Density-matrix conditions for an 11-site piece of the triangular lattice in the Hubbard model

The sites, with one orbital each, lie on a triangular grid:

   1
 2   3   4       5
       6   7   8   9
    10  11

The 16 nearest-neighbour bonds are 1–2–3–4, 6–7–8–9, 10–11, 1–3, 3–6, 4–6, 4–7, 5–8, 5–9, 6–10, 6–11 and 7–11. The Hamiltonian is H = −t Σ hᵢⱼ + U Σ nᵢ↑nᵢ↓, where hᵢⱼ = Σσ (c†ᵢσ cⱼσ + h.c.) hops along a bond. Here t = 1 and U = 6, so energies are in units of t.

We bound E₀, the lowest energy of this finite lattice model with 13 electrons and any spin, by minimizing ⟨H⟩ under conditions that every two-electron density matrix obeys. The dual solutions are verified in interval arithmetic.

Bounds are rounded outwards (lower ones down, upper ones up). Gaps, gains and their percentages come from the printed numbers.

The one-electron levels are −3.389, −2.150, −1.853, −0.686, 0, 1 (three times), 1.289, 1.627 and 2.163, so 13 free electrons leave an open shell, with three in the three orbitals at 1. The best determinant found gives E₀ ≤ 5.238 and a Lanczos vector of spin 1/2 over 152,460 determinants gives E₀ ≤ 4.131, a correlation energy of 1.107.

Averaged over spin rotations and the four permutations of the sites that preserve H, the one- and two-electron density matrices have 2023 distinct entries, which fix ⟨H⟩ and are tied by ⟨Σnᵢ⟩ = 13 and ⟨c†c(Σnᵢ − 13)⟩ = 0. Condition D asks for ⟨A†A⟩ ≥ 0 for every combination A of products cc, which gives blocks of 66 singlet and 55 triplet pairs. Alone, it lets all 78 electron pairs take the ground state of two electrons with the one-body terms divided by 12. That energy is at least −0.4861 for a singlet and −0.4617 for a triplet, so E₀ ≥ 78×(−0.4861) = −37.9158. This puts 11.30 electrons in one orbital.

Q does the same for c†c†, and G for c†c less a constant, with 121 charge and 121 spin operators. T1 and T2 ask for ⟨A†A + AA†⟩ ≥ 0 with A made of ccc or of c†cc, in which three-electron terms cancel. Here their terms lie on at most two sites or on one of the 24 connected triples. Symmetry splits the blocks further.

conditions | largest block | seconds | E₀ ≥ | gap/correlation energy
DQ | 47 | 2.9 | 1.158 | 269%
DG | 83 | 5.5 | 1.211 | 264%
DQG | 83 | 4.7 | 2.982 | 104%
DQG + T1 | 114 | 8.2 | 3.196 | 84%
DQG + T2 terms within a bond | 87 | 7.9 | 3.075 | 95%
DQG + T2 terms on any two sites | 231 | 8.7 | 3.232 | 81%
DQG + T1 + T2 | 351 | 20 | 3.537 | 54%
DQG at Sᶻ = ½, without the spin average | 165 | 82 | 3.010 | 101%

The optima found violate the missing conditions by these lowest eigenvalues, for A with a unit vector of coefficients over distinct products of spin orbitals.

optimum | Q (singlet, triplet) | G (charge, spin) | T1 (spin ½, 3/2) | T2 (spin ½, 3/2)
D | −5.0, −5.0 | −14, −62 | −4.9, −4.2 | −40, −40
DQ | imposed | −0.35, −0.45 | −0.081, −0.032 | −0.44, −0.42
DG | −0.18, −0.059 | imposed | −0.12, ≥ 0 | −0.18, −0.086
DQG | imposed | imposed | −0.047, ≥ 0 | −0.070, −0.042
DQG + T1 | imposed | imposed | imposed | −0.043, −0.040

A most violated T2 operator at the DQG optimum has 2%, 77% and 21% of its weight on one, two and three sites. Of the 0.555 that T1 and T2 gain together, T1 alone brings 39% and T2 within bonds 17%. Taking one block out of DQG lowers its unrounded bound by 1.570 for Q's singlets, 0.431 for G's spin block, 0.191 for D's singlets, 0.073 for Q's triplets and 0.045 for G's charge block, and by under 0.001 for D's triplets. Some of the uncertified optimal moments compare with the symmetry-averaged trial state's as follows.

moment | DQ | DQG | all five | trial state
⟨n₁⟩ | 1.180 | 1.175 | 1.180 | 1.198
⟨n₃⟩ | 1.149 | 1.175 | 1.176 | 1.169
⟨n₄⟩ | 1.183 | 1.172 | 1.173 | 1.176
⟨n₅⟩ | 1.185 | 1.187 | 1.199 | 1.235
⟨n₆⟩ | 1.138 | 1.162 | 1.150 | 1.133
⟨n₁↑n₁↓⟩ | 0.184 | 0.184 | 0.194 | 0.207
⟨n₃↑n₃↓⟩ | 0.165 | 0.214 | 0.228 | 0.242
⟨n₄↑n₄↓⟩ | 0.189 | 0.187 | 0.197 | 0.209
⟨n₅↑n₅↓⟩ | 0.189 | 0.197 | 0.212 | 0.241
⟨n₆↑n₆↓⟩ | 0.154 | 0.199 | 0.201 | 0.195
⟨h₁₂⟩ | 0.753 | 0.633 | 0.566 | 0.397
⟨h₁₃⟩ | 0.720 | 0.679 | 0.697 | 0.777
⟨h₃₄⟩ | 0.738 | 0.641 | 0.665 | 0.746
⟨h₃₆⟩ | 0.760 | 0.685 | 0.707 | 0.611
⟨h₄₆⟩ | 0.604 | 0.487 | 0.507 | 0.538
⟨S₁·S₂⟩ | −0.278 | −0.089 | −0.023 | 0.143
⟨S₁·S₃⟩ | −0.242 | −0.097 | −0.111 | −0.137
⟨S₃·S₄⟩ | −0.259 | −0.107 | −0.100 | −0.132
⟨S₃·S₆⟩ | −0.327 | −0.146 | −0.137 | −0.088
natural occupation 6 | 0.958 | 0.900 | 0.897 | 1.000
natural occupation 7 | 0.804 | 0.858 | 0.894 | 1.000
natural occupation 8 | 0.767 | 0.853 | 0.843 | 0.955

As U varies, the first three rungs give these lower bounds.

U | best determinant | trial spin | E₀ ≤ | DQ | DG | DQG | last gap/correlation energy
−4 | −30.733 | 1/2 | −32.009 | −153.521 | −33.760 | −33.332 | 104%
1 | −9.602 | 1/2 | −9.701 | −10.085 | −9.880 | −9.762 | 62%
2 | −6.142 | 1/2 | −6.506 | −7.547 | −7.107 | −6.741 | 65%
4 | 0.120 | 1/2 | −0.829 | −3.068 | −2.562 | −1.585 | 80%
8 | 9.877 | 1/2 | 8.702 | 5.292 | 4.546 | 7.311 | 118%
16 | 26.356 | 1/2 | 25.670 | 21.527 | 15.989 | 23.883 | 260%